Raising a lower bound a few pairs of Majorana operators at a time: the out-of-plane π electrons of the molecule CC#CS with its C2–C3–S angle at 115°

The molecule C₃H₄S (SMILES CC#CS, with its heavy atoms numbered from the left), with its C2–C3–S angle set to 115°. Bond lengths in Å: C2–C3 1.20. We keep 4 electrons in 3 delocalized RHF/6-31G orbitals, named by their main parts, and freeze the other 34. Filled in the mean field: 1 = p(C2) + p(C3) + p(S), 2 = p(C2) + p(C3) − p(S). Empty: 3 = p(C2) − p(C3).

Let a_p and b_p remove an up and a down electron from orbital p, and E_pq = a_p†a_q + b_p†b_q. Then H = Σ h_pq E_pq + ½ Σ (pq|rs) (E_pq E_rs − δ_qr E_ps) is defined by these rounded integrals, with h_pq = h_qp and (pq|rs) = (qp|rs) = (rs|pq). Any others are set to zero. That can drop small repulsion integrals. With that and the rounding, this H is only a model of the active space. Energies are in millihartree.
h11 = −1430, h22 = −1274, h33 = −992, h12 = −10, h13 = 50, h23 = 14
(11|11) = 370, (11|22) = 346, (11|33) = 397, (22|22) = 356, (22|33) = 338, (33|33) = 512
(12|12) = 118, (13|13) = 87, (23|23) = 65
(11|12) = 27, (11|13) = −24, (11|23) = −6, (22|12) = −17, (22|13) = 11, (22|23) = −2, (33|12) = 112, (33|13) = −38, (33|23) = 21
(12|23) = 48, (13|23) = 60

Number the spin orbitals so that c_p = a_p and c_(p+3) = b_p. Take the Majorana operators x_j = c_j† + c_j and w_j = c_j† − c_j, the second without its usual factor of i, to keep everything real. They all anticommute, and x_j† = x_j, w_j† = −w_j, x_j² = 1 and w_j² = −1. The occupation of spin orbital j is (1 − x_j w_j)/2. Then H is the average of this sum and its image under the exchange of up and down, j ↔ j + 3:
−2440.5 + 604.5 x1w1 − 77 x1w2 − 6 x1w3 + 77 w1x2 + 6 w1x3 + 503.5 x2w2 − 17.5 x2w3 + 17.5 w2x3 + 77 x3w3 + 114 x1w1x2w2 − 3 x1w1x2w3 + 3 x1w1w2x3 + 155 x1w1x3w3 + 92.5 x1w1x4w4 + 13.5 x1w2x4w4 − 12 x1w3x4w4 − 13.5 w1x2x4w4 + 12 w1x3x4w4 + 173 x1w1x5w5 − 3 x1w1x5w6 + 3 x1w1w5x6 + 198.5 x1w1x6w6 − 18.5 x1x2w2w3 + 26 x1w2x3w3 + 29.5 x1w2x4w5 − 59 x1w2w4x5 − 8.5 x1w2x5w5 + 24 x1w2x5w6 − 24 x1w2w5x6 + 56 x1w2x6w6 + 21.75 x1w3x4w6 − 43.5 x1w3w4x6 + 5.5 x1w3x5w5 + 30 x1w3x5w6 − 30 x1w3w5x6 − 19 x1w3x6w6 + 18.5 w1x2w2x3 − 26 w1x2x3w3 + 29.5 w1x2w4x5 + 8.5 w1x2x5w5 − 24 w1x2x5w6 + 24 w1x2w5x6 − 56 w1x2x6w6 + 21.75 w1x3w4x6 − 5.5 w1x3x5w5 − 30 w1x3x5w6 + 30 w1x3w5x6 + 19 w1x3x6w6 + 136.5 x2w2x3w3 + 89 x2w2x5w5 − x2w3x5w5 + w2x3x5w5 + 169 x2w2x6w6 + 16.25 x2w3x5w6 − 32.5 x2w3w5x6 + 10.5 x2w3x6w6 + 16.25 w2x3w5x6 − 10.5 w2x3x6w6 + 128 x3w3x6w6

E₀ is the lowest energy of this finite-basis H for N↑ = 2 up and N↓ = 2 down electrons. ⟨H⟩ is linear in the moments, the expectation values of products of Majorana operators. As H is real, we can take the state to be real. Then products that are minus their own adjoint have moment zero, and so do those that change N↑ by an odd number. We also average the state over the exchange, so that images have the same moment. Minimizing ⟨H⟩ over all values of the moments that meet a chosen set of necessary conditions is a semidefinite program, and gives a lower bound (the moment or sum-of-squares hierarchy, or bootstrap).

The conditions that we impose are:
- Box bounds: every moment is within ±1.
- The square O†O has ⟨O†O⟩ ≥ 0 for every real combination O of the operators in a chosen basis, so that their moment matrix ⟨A†B⟩ is positive semidefinite. The basis can hold 1 and any product of two Majorana operators. The matrix has two blocks: mixed, for those that change N↑ by one, and same-spin, for the others. A moment enters the program when it first appears in H or in a condition, so a larger basis can bring new unknowns. So we test a candidate on the known part of its matrix, leaving out the operators whose products with it are new moments.
- Sum rules: ⟨(2N↑ − 4)P⟩ = ⟨(2N↓ − 4)P⟩ = 0 for every operator P that the basis can hold, where 2N↑ = 3 − x1w1 − x2w2 − x3w3 and 2N↓ = 3 − x4w4 − x5w5 − x6w6.

This H is small enough to diagonalize, so we do that first. To make a trial state, we take the main kets of the exact lowest state, and optimize and round their amplitudes. This trial state, which we don't normalize, gives an upper bound. Its kets give the occupations of the spin orbitals, whose creators stand in that order.
ψ = 200|110110⟩ − 18|011011⟩ − 16|101101⟩ + 15|011101⟩ + 15|101011⟩ − 2|101110⟩ − 2|110101⟩ + |011110⟩ + |110011⟩
Its energy is U ≈ −3556.006, and its correlation energy, counted from its first ket, is 22. By the gap we mean U minus the lower bound, and by a gain or loss a rise or fall of the lower bound. We also use E₀ to judge our progress and decide when to stop.

We start with these operators in the basis:
Block same-spin: 1, x1w1, x1x2, x1w2, x1x3, x1w3, w1x2, w1w2, w1x3, w1w3, x2w2, x2x3, x2w3, w2x3, w2w3, x3w3
The bound is then −4323.

At each step we look for single operators or small groups that would rule out the current minimizer, and shortlist them, mainly by cheap estimates that use ψ. We try each candidate by solving again, and keep the one that raises the bound most per operator. Those that we show or work through are picked afterwards: the winner, and a sample that favours large gains and violations. Choices are made before rounding, and ties or very near ties are broken arbitrarily. Gains, losses and computed bounds follow from the rounded gaps, so a very small gain or loss shows as zero. Moments, matrix entries, weights and other diagnostics are each rounded from unrounded values, so they can disagree in the last digits, or show as zero when small. Numbers are computed in floating point unless they are called proved. Proved bounds are rounded outwards, and the windows between them come from the printed numbers, as do percentages. By the minimizer we mean the optimal moments, taken near their analytic centre if they aren't unique.

The dual solution is a certificate: it writes ⟨H⟩ as the bound plus nonnegative terms, such as weighted squares. A term's slack is its value in ψ, so the slacks add up to the gap and show where the bound, or ψ, falls short. In a tight certificate, an operator's square can therefore have a large weight only if the operator nearly annihilates ψ. A certificate's split into squares isn't unique, so squares that we quote in different places can come from different splits.

Step 1. The gap is 767. We try 22 candidates, and show 10.
(a) The minimizer has ⟨x3w3x6w6⟩ = −1 (1.00 in ψ) and ⟨x3w3⟩ = 1.00. For O = x3x6 − w3x6 + w3w6,
⟨O†O⟩ = 3 − 4⟨x3w3⟩ + 2⟨x3w3x6w6⟩ = 3.00 − 4.00 − 2.00 = −3.00, against 1.2 in ψ.
Adding x3x6, w3x6 and w3w6 would constrain ⟨x3w3x6w6⟩, whose box-bound term has slack 44. They gain 94.
(b) The minimizer has ⟨x1w2x6w6⟩ = −1 (−0.02 in ψ; coefficient 56 in ⟨H⟩, counting every term with this moment), ⟨w1x2x6w6⟩ = 1 (0.02 in ψ; coefficient −56 in ⟨H⟩) and ⟨x1w1x2w2⟩ = 1.00. For O = x1w2 − w1x2 + x6w6,
⟨O†O⟩ = 3 − 2⟨x1w1x2w2⟩ + 2⟨x1w2x6w6⟩ − 2⟨w1x2x6w6⟩ = 3.00 − 2.00 − 2.00 − 2.00 = −3.00, against 1.0 in ψ.
Adding x6w6 would constrain ⟨x3w3x6w6⟩, ⟨x1w2x6w6⟩, ⟨w1x2x6w6⟩, ⟨x2w2x6w6⟩ and 4 more, whose box-bound terms have slack 44 + 41 + 41 + 35 + 37 = 198. It gains 220.
Gains from other candidates: x4w5 → 191; x4w5 and w4x5 → 342; x4w5, w4x5 and x6w6 → 478; w4x5 → 191; x5w5 → 132; x5w6 → 163; w5x6 → 163; x1w4, w2x5 and w2w5 → 53.
We keep x6w6. To see why x6w6 and the constant go together, note that x6w6|110110⟩ = |110110⟩. So this ket of ψ is annihilated by x6w6 − 1. Its square averages to 0.10 in ψ, against 1.0 for x6w6 alone. The new certificate has x6w6 in the square of x6w6 + 0.69 x3w3 − 0.55 w1x2 − 1.48 + …, with weight 46, and its cross terms with x6w6 supply −51 of the coefficient −56 of ⟨w1x2x6w6⟩ in ⟨H⟩.

Step 2. The gap is 547. We try 22 candidates, and show 8.
Terms with most slack, taking at most one from each block: 59(1 − ⟨x1w2w4x5⟩) has 60; 44(1 − ⟨x1w3w4x6⟩) has 36; 30(1 + ⟨x1w2x4w5⟩) has 30.
(a) The minimizer has ⟨x1w2w4x5⟩ = 1 (−0.03 in ψ; coefficient −59 in ⟨H⟩) and ⟨x1w1⟩ = −1. For O = x1w4 + 0.7 w1w4 + 0.7 w2x5,
⟨O†O⟩ = 1.98 + 1.4⟨x1w1⟩ − 1.4⟨x1w2w4x5⟩ = 1.98 − 1.40 − 1.40 = −0.82, against 0.65 in ψ.
Adding x1w4, w1w4 and w2x5 would constrain ⟨x1w2w4x5⟩ and ⟨x1w1⟩, whose box-bound terms have slack 60 + 1 = 61. They gain 55.
(b) The minimizer has ⟨x1w2x5w5⟩ = 1 (0.00 in ψ; coefficient −8.5 in ⟨H⟩), ⟨x1w2x4w4⟩ = −1 (0.00 in ψ; coefficient 13.5 in ⟨H⟩) and ⟨x1w1x2w2⟩ = 1. For O = x1w1 − x2w2 + x4w5,
⟨O†O⟩ = 3 − 2⟨x1w1x2w2⟩ + 2⟨x1w2x4w4⟩ − 2⟨x1w2x5w5⟩ = 3.00 − 2.00 − 2.00 − 2.00 = −3.00, against 1.1 in ψ.
Adding x4w5 would bring in the new moments ⟨x1w3x4w5⟩ and ⟨w1x3x4w5⟩, and constrain ⟨x1w2w4x5⟩, ⟨x1w2x4w5⟩, ⟨x1w2x5w6⟩, ⟨x1w2w5x6⟩ and 2 more, whose box-bound terms have slack 60 + 30 + 24 + 24 + 22 = 160. It gains 153.
Gains from other candidates: x4w4 and x5w5 → 83; x4w6 → 132; x5w6 → 150; w5x6 → 150; x1x5, w1x5 and w2w4 → 55; x1x6, w1w5 and w1x6 → 2.
We keep x4w5.

In tables, O combines the new operators, and perhaps some already in the basis, so that its square has a negative average at the minimizer.

Step 3. The gap is 394. We try 22 candidates, and show 8.
The off-diagonal moments that lower the minimizer's energy most, relative to ψ, are ⟨x1w3w4x6⟩ = 1 (0.18 in ψ; coefficient −43.5 in ⟨H⟩), ⟨w1x2w4x5⟩ = −1 (0.03 in ψ; coefficient 29.5 in ⟨H⟩) and ⟨x2w3w5x6⟩ = 1 (0.16 in ψ; coefficient −32.5 in ⟨H⟩).
The minimizer has ⟨w1x2w4x5⟩ = −1 (0.03 in ψ; coefficient 29.5 in ⟨H⟩) and ⟨x1w1⟩ = −1.00. For O = w1x5 + 0.7 x1x5 + 0.7 x2w4,
⟨O†O⟩ = 1.98 + 1.4⟨x1w1⟩ + 1.4⟨w1x2w4x5⟩ = 1.98 − 1.40 − 1.40 = −0.82, against 0.65 in ψ.
Adding x1x5, w1x5 and x2w4 would constrain ⟨w1x2w4x5⟩, whose box-bound term has slack 30. They gain 26.
Other candidates:
add | O | ⟨O†O⟩ | in ψ | gain
x4w4, x5w5, x5w6 | x4w4 − x5w5 − 0.9 x1w3 + 0.9 w2x3 − 0.7 x5w6 | −7.6 | 1.9 | 185
x4w6 | x1w1 − x2w2 − x4w6 | −3.0 | 1.1 | 128
w4x6 | x1w1 − x2w2 + w4x6 | −3.0 | 1.1 | 128
w4x6, x5w6, w5x6 | x1w1 − x2w2 + 0.7 w4x6 − 0.5 x5w6 + 0.5 w5x6 | −5.3 | 1.6 | 295
x5w6 | x1w1 − x2w2 − x5w6 | −3.0 | 1.1 | 125
w5x6 | x1w1 − x2w2 + w5x6 | −3.0 | 1.1 | 125
w1x4, w1w4, x2x5 | w1w4 + 0.7 w1x4 + 0.7 x2x5 | −0.81 | 0.65 | 26
We keep x4w6. The new certificate has x4w6 in the square of w1x3 + 0.98 x1x3 − 0.69 x2w3 − 0.5 x4w6 + …, with weight 43, and its cross terms with x4w6 supply all of the coefficient −43.5 of ⟨x1w3w4x6⟩ in ⟨H⟩.

Step 4. The gap is 265.6. We try 22 candidates, and show 9.
(a) The minimizer has ⟨w1x2w4x5⟩ = −1 (0.03 in ψ; coefficient 29.5 in ⟨H⟩) and ⟨x1w1⟩ = −0.98. For O = x2w4 + 0.7 w1x5 + 0.7 x2x4,
⟨O†O⟩ = 1.98 + 1.4⟨w1x2w4x5⟩ + 1.4⟨x1w1⟩ = 1.98 − 1.40 − 1.37 = −0.79, against 0.65 in ψ.
Adding w1x5, x2x4 and x2w4 would constrain ⟨w1x2w4x5⟩, whose box-bound term has slack 30. They gain 23.1.
(b) The minimizer has ⟨w1x2x4w4⟩ = 1 (0.00 in ψ; coefficient −13.5 in ⟨H⟩), ⟨w1x2x5w5⟩ = −0.98 (0.00 in ψ; coefficient 8.5 in ⟨H⟩) and ⟨x1w1x2w2⟩ = 0.95. For O = x1w1 − x2w2 − w4x5,
⟨O†O⟩ = 3 − 2⟨x1w1x2w2⟩ − 2⟨w1x2x4w4⟩ + 2⟨w1x2x5w5⟩ = 3.00 − 1.90 − 2.00 − 1.96 = −2.86, against 1.1 in ψ.
Adding w4x5 would bring in the new moment ⟨w1x3w4x5⟩, and constrain ⟨w1x2w4x5⟩, ⟨w1x2x5w6⟩, ⟨w1x2w5x6⟩ and ⟨w1x2x4w4⟩, whose box-bound terms have slack 30 + 24 + 24 + 22 = 100. It gains 108.7.
Gains from other candidates: x4w4, w4x6 and x5w5 → 107.2; x4w4 and x5w5 → 44.3; x5w6 → 102.0; w5x6 → 101.9; x1x5, w1w5 and w1w6 → 1.7; w1w4, x2x5 and w2x5 → 20.9; w1x5, x2w4 and w2w4 → 20.9.
We keep w4x5. Note that w4x5|110110⟩ = x4w5|110110⟩. So this ket of ψ is annihilated by w4x5 − x4w5. Its square averages to 0.10 in ψ, against 1.0 for w4x5 alone.

Step 5. The gap is 156.9. We try 22 candidates, and show 7.
(a) The minimizer has ⟨w1x3x4w4⟩ = −1 (0.01 in ψ; coefficient 12 in ⟨H⟩), ⟨w1x3x5w5⟩ = 1 (0.01 in ψ; coefficient −5.5 in ⟨H⟩) and ⟨x1w1x2w2⟩ = 0.97. For O = x1w1 − x2w2 + w4x6,
⟨O†O⟩ = 3 − 2⟨x1w1x2w2⟩ + 2⟨w1x3x4w4⟩ − 2⟨w1x3x5w5⟩ = 3.00 − 1.94 − 2.00 − 2.00 = −2.94, against 1.1 in ψ.
Adding w4x6 would constrain ⟨w1x3x5w6⟩, ⟨w1x3w5x6⟩, ⟨w1x3w4x6⟩, ⟨w1x3x4w4⟩ and ⟨w1x3x5w5⟩, whose box-bound terms have slack 26 + 26 + 18 + 9 + 9 = 88. It gains 80.2.
(b) The minimizer has ⟨w1x3w4x6⟩ = −1 (−0.18 in ψ; coefficient 21.75 in ⟨H⟩). For O = w1w4 − 0.7 x3x4 + 0.7 x3x6,
⟨O†O⟩ = 1.98 + 1.4⟨w1x3x4w4⟩ + 1.4⟨w1x3w4x6⟩ = 1.98 − 1.40 − 1.40 = −0.82, against 1.7 in ψ.
Adding w1w4, x3x4 and x3x6 would constrain ⟨w1x3w4x6⟩ and ⟨w1x3x4w4⟩, whose box-bound terms have slack 18 + 9 = 27. They gain 11.2.
Gains from other candidates: x4w4, x5w5 and w5x6 → 96.9; w4x6, x5w6 and w5x6 → 153.2; x5w5 → 21.8; x5w6 → 77.0; w5x6 → 76.8.
We keep w4x6.

Step 6. The gap is 76.7. We try 22 candidates, and show 8.
Terms with most slack: 33(1 − ⟨x2w3w5x6⟩) has 27; the square of x2w3 − w2x3 − 0.92 x2x3 + 0.92 w2w3 + … with weight 33 has 14; 16(1 + ⟨x2w3x5w6⟩) has 14.
Off the diagonal, the energy is lowered most by ⟨x2w3w5x6⟩ = 1 (0.16 in ψ; coefficient −32.5 in ⟨H⟩), ⟨x2w3x5w6⟩ = −1 (−0.16 in ψ; coefficient 16.25 in ⟨H⟩) and ⟨w2x3w5x6⟩ = −1 (−0.16 in ψ; coefficient 16.25 in ⟨H⟩).
add | O | ⟨O†O⟩ | in ψ | gain
x4w4, x5w5 | x2w3 − x4w4 + x5w5 | −2.8 | 1.1 | 4.8
x5w5 | x2w3 + x5w5 − 0.6 x1w1 + 0.6 w2w3 | −1.6 | 0.36 | 4.8
x5w6 | x1w1 − x2w2 − x5w6 | −2.8 | 1.1 | 57.6
w5x6 | x1w1 − x2w2 + w5x6 | −2.8 | 1.1 | 57.6
x2x5, x2x6, w3w5 | w3w5 + 0.7 x2x5 + 0.7 x2x6 | −0.82 | 1.7 | 2.0
x2w5, w2x6, w3x6 | x2w5 + 0.7 w2x6 + 0.7 w3x6 | −0.82 | 1.7 | 2.0
x2w5, w3x5, w3x6 | x2w5 + 0.7 w3x5 + 0.7 w3x6 | −0.82 | 1.7 | 2.0
x2x6, w2w5, w3w5 | x2x6 + 0.7 w2w5 + 0.7 w3w5 | −0.82 | 1.7 | 2.0
We keep x5w6.

Step 7. The gap is 19.12. We try 23 candidates.
Terms with most slack: 16(1 + ⟨w2x3w5x6⟩) has 13.7.
Off the diagonal, the energy is lowered most by ⟨w2x3w5x6⟩ = −1 (−0.16 in ψ; coefficient 16.25 in ⟨H⟩), ⟨x1w2w4x5⟩ = 0.03 (−0.03 in ψ; coefficient −59 in ⟨H⟩), ⟨x1w1w5x6⟩ = −0.99 (0.02 in ψ; coefficient 3 in ⟨H⟩) and ⟨x1w2x4w5⟩ = −0.03 (0.03 in ψ; coefficient 29.5 in ⟨H⟩).
As a check, we then solve for each operator not yet in block same-spin, with these gains: x4w4 → 3.61; x4x5 → 0.00; x4x6 → 0.87; w4w5 → 0.00; w4w6 → 0.85; x5w5 → 3.61; x5x6 → 0.73; w5x6 → 15.46; w5w6 → 0.87.
The best of these is also the best of our candidates. We keep w5x6.

Step 8. The gap is 3.66. We try 22 candidates, and show 8.
Terms with most slack: the square of x2w3 − w2x3 − 0.94 x2x3 + 1.7 + … with weight 4.1 has 2.1.
Off the diagonal, the energy is lowered most by ⟨x1w2w4x5⟩ = 0.03 (−0.03 in ψ; coefficient −59 in ⟨H⟩), ⟨x2w3w5x6⟩ = 0.21 (0.16 in ψ; coefficient −32.5 in ⟨H⟩), ⟨x1w2x4w5⟩ = −0.03 (0.03 in ψ; coefficient 29.5 in ⟨H⟩) and ⟨w1x2w4x5⟩ = −0.03 (0.03 in ψ; coefficient 29.5 in ⟨H⟩).
add | O | ⟨O†O⟩ | in ψ | gain
x4w4 | x4w4 − 0.9 x2w2 + 0.6 x6w6 + 0.5 x1w1 | −0.17 | 0.088 | 1.55
x4w4, x5w5 | x1w1 − x2w2 + x4w4 − x5w5 | −0.51 | 0.23 | 1.55
x4x6, w4w6, w5w6 | x4w6 + 0.8 w4w6 − 0.7 x1w1 + 0.7 x2w2 − 0.1 x4x6 − 0.03 w5w6 | −0.026 | 0.11 | 0.79
x5w5 | x5w5 − 0.9 x1w1 + 0.6 x6w6 + 0.5 x2w2 | −0.17 | 0.10 | 1.55
w5w6 | x5w6 + 0.9 w5w6 + 0.6 x1w1 − 0.6 x2w2 − 0.2 w2x3 | −0.052 | 0.064 | 0.61
x1x4, x1w4, w1x4 | x1x4 + 0.5 x1w4 + 0.5 w1x4 | −0.032 | 0.043 | 0.54
x1x4, x1w4, w1w4 | x1w4 + 0.5 x1x4 + 0.5 w1w4 | −0.032 | 0.043 | 0.54
x1w4, w1x4, w1w4 | w1w4 + 0.5 x1w4 + 0.5 w1x4 | −0.032 | 0.043 | 0.54
We keep x4w4.

Step 9. The gap is 2.112.
Terms with most slack: the square of x1w3 − w1x3 − 0.95 x1x3 + 0.95 w1w3 + … with weight 6.5 has 1.6.
We find no single operator or small group that rules out the minimizer.
A larger group can help where its members can't. So when progress is slow, we may also add many of a block's operators at once, and repeatedly drop those that the certificate needs least. Of the groups along the way that are small enough for one step (never over 14) and keep over 15% of the gain that the pruning starts with, we take the one that gains most per operator. Blocks that lack fewer than four operators are left out. A dash means that the operators added gain too little to be worth pruning, or that pruning left no such group.
block | missing operators | gain from all | group left by pruning | its gain | per operator
same-spin | 7 | 0.000 | – | – | –
mixed | 36 | 2.106 | x1x5, x1w5, w1x5, w1w5, x2x5, x2w5, w2x4, w2w4, w2x5, w2w5, x3x6, w3w6 | 1.870 | 0.156
We keep x1x5, x1w5, w1x5, w1w5, x2x5, x2w5, w2x4, w2w4, w2x5, w2w5, x3x6 and w3w6.

Step 10. The gap is 0.242. We try 35 candidates, and show 6.
add | O | ⟨O†O⟩ | in ψ | gain
x4x6 | w4x6 + 0.9 w2x3 + 0.9 x4x6 + 0.79 x2x3 − 0.18 x1w3 − 0.15 x5w6 | −0.0082 | 0.0064 | 0.037
w4w6 | x4w6 + 0.9 x2w3 + 0.9 w4w6 + 0.79 w2w3 + 0.2 x1w3 + 0.16 x5w6 | −0.011 | 0.0053 | 0.052
x5x6 | w1x3 + 0.9 x1x3 + 0.9 w5x6 + 0.8 x5x6 − 0.16 x4w6 − 0.15 x2x3 | −0.0091 | 0.0042 | 0.063
w5w6 | x1w3 + 0.9 w1w3 + 0.9 x5w6 + 0.8 w5w6 − 0.16 w4x6 − 0.15 w2w3 | −0.011 | 0.0042 | 0.063
x1w4, w1w4 | x1w4 + w1w4 + w2w5 + 0.94 x2w5 + 0.34 x3x6 | −0.0071 | 0.0040 | 0.166
w1x4, w1w4 | w1x4 + w1w4 + 0.8 x1x5 + 0.8 x1w5 + 0.3 x3x6 | −0.010 | 0.0028 | 0.174
We keep w1x4 and w1w4. Note that w1x4|110110⟩ = −w1w4|110110⟩. So this ket of ψ is annihilated by w1x4 + w1w4. Its square averages to 0.054 in ψ, against 1.0 for w1x4 alone. The new certificate has w1x4 in the square of w1w4 + 0.97 w1x4 + 0.47 x2w5 − 0.47 w1x5 + …, with weight 26, and its cross terms with w1x4 supply −23 of the coefficient −59 of ⟨x1w2w4x5⟩ in ⟨H⟩.

With 22 operators added, the bound is −3556.074 and the gap is 0.068. We stop here to keep the program small.

Gains from completing one block: same-spin → 0.035; mixed → 0.062.
Putting every allowed operator into the basis would leave a gap of 0.006.

To see which of the first 9 choices still matter, we take each out of the final basis in turn:
operators | gain when added | loss if removed now
x6w6 | 220 | 5.49
x4w5 | 153 | 4.99
x4w6 | 128 | 18.41
w4x5 | 108.7 | 5.01
w4x6 | 80.2 | 0.006
x5w6 | 57.6 | 0.009
w5x6 | 15.46 | 0.025
x4w4 | 1.55 | 0.921
x1x5, x1w5, w1x5, w1w5, x2x5, x2w5, w2x4, w2w4, w2x5, w2w5, x3x6, w3w6 | 1.870 | 2.044

The sum-of-squares certificate for the conditions that we chose, rounded to rational numbers and verified in exact arithmetic, proves E₀ ≥ −3556.075. These are some of its main squares:
weight | operator | slack
149 | w1x3 + 0.98 x1x3 − 0.44 x2w3 − 0.42 w2w3 + … | 0.019
88 | x1w1 + 0.99 w1w2 − 0.75 x2w3 + 0.87 + … | 0.031
37 | w2w5 + 0.96 w2x5 − 0.78 w1w5 − 0.76 w1x5 + … | 0.005
23 | w1w4 + 0.97 w1x4 + 0.68 w2w4 + 0.65 w2x4 + … | 0.001
17 | x2w3 + 0.99 w2w3 + 0.19 w1x2 − 0.18 x6w6 + … | 0.002
10 | x2x5 + 0.68 x2w5 + 0.54 x1w5 + 0.54 w3w6 + … | 0.009
Note that w1x3|110110⟩ = −x1x3|110110⟩. So this ket of ψ is annihilated by w1x3 + x1x3. Its square averages to 0.054 in ψ, against 1.0 for w1x3 alone.

With the trial state, we have proved −3556.075 ≤ E₀ ≤ −3556.006, a window of 0.069, or 0.31% of ψ's correlation energy. Our earlier diagonalization gave E₀ ≈ −3556.013, so the lower bound is off by 0.062 and the upper by 0.007.